Two-electron density-matrix bounds for the glyoxal radical anion (OCHCHO⁻), (9e, 8o)

The model geometry is planar C2h, with these bond lengths in Å: C1–O1, C2–O2 1.26; C1–C2 1.43; C1–H1, C2–H2 1.12. Angles: O1–C1–C2 127°, H1–C1–C2 112°. Dihedral: O1–C1–C2–O2 180°. H is the Coulomb Hamiltonian of 9 electrons in the 8 natural orbitals of a ²Au CASSCF/cc-pVDZ solution, with 11 inner orbitals (6 ag, 5 bu) kept full. This finite model is defined by its integrals in double precision, and its lower bounds say nothing about the continuum.

Orbitals (C2h labels; main atomic weights):
1 (au): π(C–O, C–C); C 2p 55%, O 2p 45%
2 (bu): σ(C–O); O 2p 61%, C 2p 26%
3 (ag): σ(C–O); O 2p 64%, C 2p 28%
4 (bg): π(C–O); O 2p 76%, C 2p 23%
5 (au): π*(C–O); O 2p 54%, C 2p 43%
6 (bg): π*(C–O, C–C); C 2p 68%, O 2p 22%, non-valence 10%
7 (bu): σ*(C–O); C 2p 28%, O 2p 27%, C 2s 24%
8 (ag): σ*(C–O); C 2p 34%, O 2p 23%, C 2s 22%

The determinant Φ with occupations |22221000⟩ and unpaired spins up lies at −226.5929 hartree. E is H's lowest doublet eigenvalue, in millihartree (mEh) from there, and −E will be called the correlation energy. How closely does each positivity condition bound E, and what does it forbid?

Energy bounds are rounded outwards (lower ones down, upper ones up). The gaps and percentages that follow come from the printed numbers, and are rounded down where marked ≥.

⟨H⟩ is linear in the one- and two-electron density matrices (the moments), so its minimum under conditions that every state obeys is a lower bound, here certified in interval arithmetic. The minimizing moments are called the optimum. With annihilators a, occupations n = a†a and their total N, ⟨B†B⟩ ≥ 0 for any linear combination B of monomials aa (D), a†a† (Q) or a†a (G). For aaa (T1) or a†aa (T2), the three-electron terms cancel in ⟨B†B + BB†⟩ ≥ 0. With S_z = S = 1/2, the sum rules are ⟨X(N↑ − 5)⟩ = ⟨X(N↓ − 4)⟩ = ⟨XS₊⟩ = 0 for X = 1 or a†a. They fix 10 ↑↑, 20 ↑↓ and 6 ↓↓ electron pairs, and 3, 12 and 6 hole pairs. The 804 distinct moments fill blocks of these sizes.
operators | Ag | Bg | Au | Bu
D, Q, ΔS_z = 0 | 16 | 16 | 16 | 16
D, Q, ΔS_z = ±1 | 4 | 8 | 8 | 8
G, ΔS_z = 0 | 32 | 32 | 32 | 32
G, ΔS_z = ±1 | 16 | 16 | 16 | 16
T1, ΔS_z = ±1/2 | 56 | 56 | 56 | 56
T1, ΔS_z = ±3/2 | 14 | 14 | 14 | 14
T2, ΔS_z = ±1/2 | 184 | 184 | 184 | 184
T2, ΔS_z = ±3/2 | 56 | 56 | 56 | 56

H couples Φ by V = 110 mEh to a function with occupations |22211100⟩ that lies Δ = 752 above it, so those two alone reach about Δ/2 − √(V² + Δ²/4) = −16. Full CI (588 ²Au functions) gives a state Ψ with the leading weights |22221000⟩ 0.942, |22211100⟩ 0.013, |12212100⟩ 0.0055, |21121011⟩ 0.0049, |22201200⟩ 0.0040, |21211110⟩ 0.0033 and occupations 1.980, 1.980, 1.977, 1.960, 1.015, 0.045, 0.024, 0.020. Ψ proves E ≤ −107.481 and is numerically exact, so a lower bound's gap to that is its own slack. Among cheaper upper bounds, CISD (71 functions) gives −102.9, CISDT (246 functions) gives −104.8 and CISDTQ (461 functions) gives −107.424, with excitations counted by orbital occupations.

In the ladder, Pauli caps each spin orbital at one electron. An eigenvalue is the least value of a condition's mean square over B with coefficients of norm 1, and the last column has those below −10⁻⁵ of the next two conditions, at each optimum.
conditions | E ≥ | gap | gap over −E | seconds | eigenvalues
D | −9912 | 9804.519 | 9122% | 0.3 | Q −3.5, G −16
D+Pauli | −6929 | 6821.519 | 6347% | 0.4 | Q −1.0, G −6.6
DQ | −731 | 623.519 | 580% | 0.3 | G −2.2, T1 −0.47
DG | −121.16 | 13.679 | 13% | 0.5 | Q −0.018, T1 −0.018
DQG | −115.92 | 8.439 | 7.9% | 0.5 | T1 −0.0057, T2 −0.0073
DQG+T1 | −110.14 | 2.659 | 2.5% | 1.3 | T2 −0.0031
DQG+T2 | −107.849 | 0.368 | 0.34% | 8.9 | –
DQG+T1+T2 | −107.849 | 0.368 | 0.34% | 9.5 | –

D alone lets orbital 3 [σ(C–O)] hold 4.26 electrons, and Pauli closes 30% of the D gap.

The D+Pauli optimum violates Q, for example on orbitals 2, 3 [σ(C–O)]. For B = a†₂↓a†₃↓, B†B = (1−n₂↓)(1−n₃↓) = 1 − n₂↓ − n₃↓ + n₂↓n₃↓ has the rounded mean 0.000 in Ψ, but −0.886 in that optimum. In all, Q closes 91% of the D+Pauli gap. Imposing this inequality alone gains next to nothing. All of Q on these 2 orbitals gives E ≥ −6008, or 15% of the gain from Q.

The DQ optimum violates G, for example on orbitals 1 [π(C–O, C–C)], 4 [π(C–O)], 5 [π*(C–O)] and 6 [π*(C–O, C–C)]. Take B₁ = a†₅↓a₁↓ and B₂ = a†₄↓a₆↓.
rounded mean of | Ψ | DQ
B₁†B₁ = n₁↓(1−n₅↓) = n₁↓ − n₁↓n₅↓ | 0.970 | 0.201
B₂†B₂ = (1−n₄↓)n₆↓ = n₆↓ − n₄↓n₆↓ | 0.010 | 0.153
B₁†B₂ = a†₁↓a₅↓a†₄↓a₆↓ = a†₁↓a†₄↓a₆↓a₅↓ | 0.012 | 0.596
In the last column the cross term's size exceeds the Cauchy–Schwarz limit √(0.201×0.153) = 0.175. For B = B₁ − B₂, ⟨B†B⟩ = 0.201 + 0.153 − 2×0.596 = −0.838, against 0.956 in Ψ. In all, G closes 99% of the DQ gap. Imposing this 2×2 block alone gains next to nothing. All of G on these 4 orbitals gives E ≥ −716, or 2.4% of the gain from G.

The DG optimum violates Q, for example on orbitals 4 [π(C–O)], 5 [π*(C–O)] and 6 [π*(C–O, C–C)]. Take B₁ = a†₅↓a†₆↑ and B₂ = a†₄↓a†₅↑.
rounded mean of | Ψ | DG
B₁†B₁ = (1−n₅↓)(1−n₆↑) = 1 − n₅↓ − n₆↑ + n₅↓n₆↑ | 0.961 | 0.951
B₂†B₂ = (1−n₄↓)(1−n₅↑) = 1 − n₄↓ − n₅↑ + n₄↓n₅↑ | 0.009 | 0.005
B₁†B₂ = a₆↑a₅↓a†₄↓a†₅↑ = a†₄↓a†₅↑a₆↑a₅↓ | −0.093 | −0.111
In the last column the cross term's size exceeds the Cauchy–Schwarz limit √(0.951×0.005) = 0.069. For B = B₁ + 6B₂, ⟨B†B⟩ = 0.951 + 36×0.005 − 12×0.111 = −0.201, against 0.169 in Ψ. In all, Q closes 38% of the DG gap. Imposing this 2×2 block alone gives E ≥ −120.84, or 6.1% of the gain from Q. All of Q on these 3 orbitals gives E ≥ −120.73, or 8.2% of that gain.

The DQG optimum violates T1, for example on orbitals 1 [π(C–O, C–C)], 4 [π(C–O)], 5 [π*(C–O)] and 6 [π*(C–O, C–C)]. Take B₁ = a₅↑a₄↓a₁↓, B₂ = a₆↑a₅↓a₁↓ and B₃ = a₆↓a₆↑a₄↓ (braces are anticommutators).
rounded mean of | Ψ | DQG
{B₁†, B₁} = n₁↓n₄↓n₅↑ + (1−n₁↓)(1−n₄↓)(1−n₅↑) = 1 − n₁↓ − n₄↓ − n₅↑ + n₁↓n₄↓ + n₁↓n₅↑ + n₄↓n₅↑ | 0.9591 | 0.9562
{B₂†, B₂} = n₁↓n₅↓n₆↑ + (1−n₁↓)(1−n₅↓)(1−n₆↑) | 0.0142 | 0.0119
{B₃†, B₃} = n₄↓n₆↑n₆↓ + (1−n₄↓)(1−n₆↑)(1−n₆↓) | 0.0076 | 0.0068
{B₁†, B₂} = [n₁↓ + (1−n₁↓)]a†₄↓a†₅↑a₆↑a₅↓ = a†₄↓a†₅↑a₆↑a₅↓ | −0.0925 | −0.1051
{B₁†, B₃} = −[n₄↓ + (1−n₄↓)]a†₁↓a†₅↑a₆↓a₆↑ = −a†₁↓a†₅↑a₆↓a₆↑ | 0.0113 | −0.0081
{B₂†, B₃} = −[n₆↑ + (1−n₆↑)]a†₁↓a†₅↓a₆↓a₄↓ = −a†₁↓a†₅↓a₆↓a₄↓ | −0.0068 | −0.0059
For B = B₁ + 7B₂ + 4B₃, the last column gives ⟨B†B + BB†⟩ = 0.9562 + 49×0.0119 + 16×0.0068 − 14×0.1051 − 8×0.0081 − 56×0.0059 = −0.2185, against 0.1911 in Ψ. In all, T1 closes 68% of the DQG gap. Imposing this 3×3 block alone gives E ≥ −115.77, or 2.6% of the gain from T1. All of T1 on these 4 orbitals gives E ≥ −115.23, or 12% of that gain.

The DQG optimum violates T2, for example on orbitals 2, 3 [σ(C–O)], 6 [π*(C–O, C–C)] and 7, 8 [σ*(C–O)]. Take B₁ = a†₆↑a₈↓a₂↓ and B₂ = a†₆↑a₇↓a₃↓.
rounded mean of | Ψ | DQG
{B₁†, B₁} = n₂↓(1−n₆↑)n₈↓ + (1−n₂↓)n₆↑(1−n₈↓) = n₆↑ − n₂↓n₆↑ + n₂↓n₈↓ − n₆↑n₈↓ | 0.0053 | 0.0039
{B₂†, B₂} = n₃↓(1−n₆↑)n₇↓ + (1−n₃↓)n₆↑(1−n₇↓) | 0.0055 | 0.0036
{B₁†, B₂} = [(1−n₆↑) + n₆↑]a†₂↓a†₈↓a₇↓a₃↓ = a†₂↓a†₈↓a₇↓a₃↓ | −0.0051 | −0.0051
In the last column the cross term's size exceeds the Cauchy–Schwarz limit √(0.0039×0.0036) = 0.0037. For B = B₁ + B₂, ⟨B†B + BB†⟩ = 0.0039 + 0.0036 − 2×0.0051 = −0.0027, against 0.0006 in Ψ. In all, T2 closes 96% of the DQG gap. Imposing this 2×2 block alone gives E ≥ −115.85, or 0.9% of the gain from T2. All of T2 on these 5 orbitals gives E ≥ −115.37, or 6.8% of that gain.

The DQG+T1 optimum violates T2, for example on orbitals 1 [π(C–O, C–C)], 2, 3 [σ(C–O)], 4 [π(C–O)], 5 [π*(C–O)], 6 [π*(C–O, C–C)] and 7 [σ*(C–O)]. Take B₁ = a†₇↓a₅↑a₄↑, B₂ = a†₅↓a₇↑a₆↑, B₃ = a†₃↓a₆↑a₄↑ and B₄ = a†₂↓a₆↑a₁↑, with {B₁†, B₂} = {B₁†, B₄} = 0.
rounded mean of | Ψ | DQG+T1
{B₁†, B₁} = n₄↑n₅↑(1−n₇↓) + (1−n₄↑)(1−n₅↑)n₇↓ = n₇↓ + n₄↑n₅↑ − n₄↑n₇↓ − n₅↑n₇↓ | 0.967010 | 0.965763
{B₂†, B₂} = (1−n₅↓)n₆↑n₇↑ + n₅↓(1−n₆↑)(1−n₇↑) | 0.007285 | 0.007797
{B₃†, B₃} = (1−n₃↓)n₄↑n₆↑ + n₃↓(1−n₄↑)(1−n₆↑) | 0.001617 | 0.001433
{B₄†, B₄} = n₁↑(1−n₂↓)n₆↑ + (1−n₁↑)n₂↓(1−n₆↑) | 0.001689 | 0.001085
{B₁†, B₃} = [n₄↑ + (1−n₄↑)]a†₃↓a†₅↑a₇↓a₆↑ = a†₃↓a†₅↑a₇↓a₆↑ | 0.019070 | 0.023319
{B₂†, B₃} = −[n₆↑ + (1−n₆↑)]a†₃↓a†₇↑a₅↓a₄↑ = −a†₃↓a†₇↑a₅↓a₄↑ | −0.000612 | −0.000766
{B₂†, B₄} = −[n₆↑ + (1−n₆↑)]a†₂↓a†₇↑a₅↓a₁↑ = −a†₂↓a†₇↑a₅↓a₁↑ | 0.000508 | 0.000570
{B₃†, B₄} = [n₆↑ + (1−n₆↑)]a†₂↓a†₄↑a₃↓a₁↑ = a†₂↓a†₄↑a₃↓a₁↑ | 0.000899 | 0.000876
For B = B₁ − 6B₂ − 36B₃ + 32B₄, the last column gives ⟨B†B + BB†⟩ = 0.965763 + 36×0.007797 + 1296×0.001433 + 1024×0.001085 − 72×0.023319 − 432×0.000766 − 384×0.000570 − 2304×0.000876 = −0.032401, against 1.150646 in Ψ. In all, T2 closes 86% of the DQG+T1 gap. Imposing this 4×4 block alone gains next to nothing. All of T2 on these 7 orbitals gives E ≥ −110.03, or 4.8% of the gain from T2.

The optima's moments, here and above, are uncertified. In this selection, n with no arrow counts both spins, and S is an orbital's spin.
rounded mean of | Ψ | DQG+T1+T2 | DQG+T1 | DQG | DQ
n₁ | 1.980 | 1.980 | 1.978 | 1.974 | 1.464
n₂ | 1.980 | 1.979 | 1.979 | 1.978 | 1.164
n₃ | 1.977 | 1.976 | 1.975 | 1.975 | 1.072
n₄ | 1.960 | 1.960 | 1.957 | 1.953 | 1.277
n₅ | 1.015 | 1.015 | 1.017 | 1.016 | 1.214
n₆ | 0.045 | 0.045 | 0.046 | 0.056 | 0.969
n₇ | 0.024 | 0.025 | 0.028 | 0.028 | 1.019
n₈ | 0.020 | 0.020 | 0.020 | 0.021 | 0.821
a†₆↑a†₆↓a₄↓a₄↑ | −0.063 | −0.063 | −0.064 | −0.069 | −0.101
a†₆↑a†₆↓a₁↓a₁↑ | −0.046 | −0.046 | −0.048 | −0.061 | 0.044
a†₇↑a†₇↓a₃↓a₃↑ | −0.040 | −0.041 | −0.040 | −0.041 | −0.248
S₅·S₆ | −0.008 | −0.008 | −0.008 | −0.009 | 0.310
S₄·S₅ | −0.006 | −0.006 | −0.006 | −0.009 | −0.099

So −107.849 ≤ E ≤ −107.481. CISD provably holds at least 102.9/115.92 ≥ 88.7% of the correlation energy by DQG, and 102.9/107.849 ≥ 95.4% by DQG+T1+T2.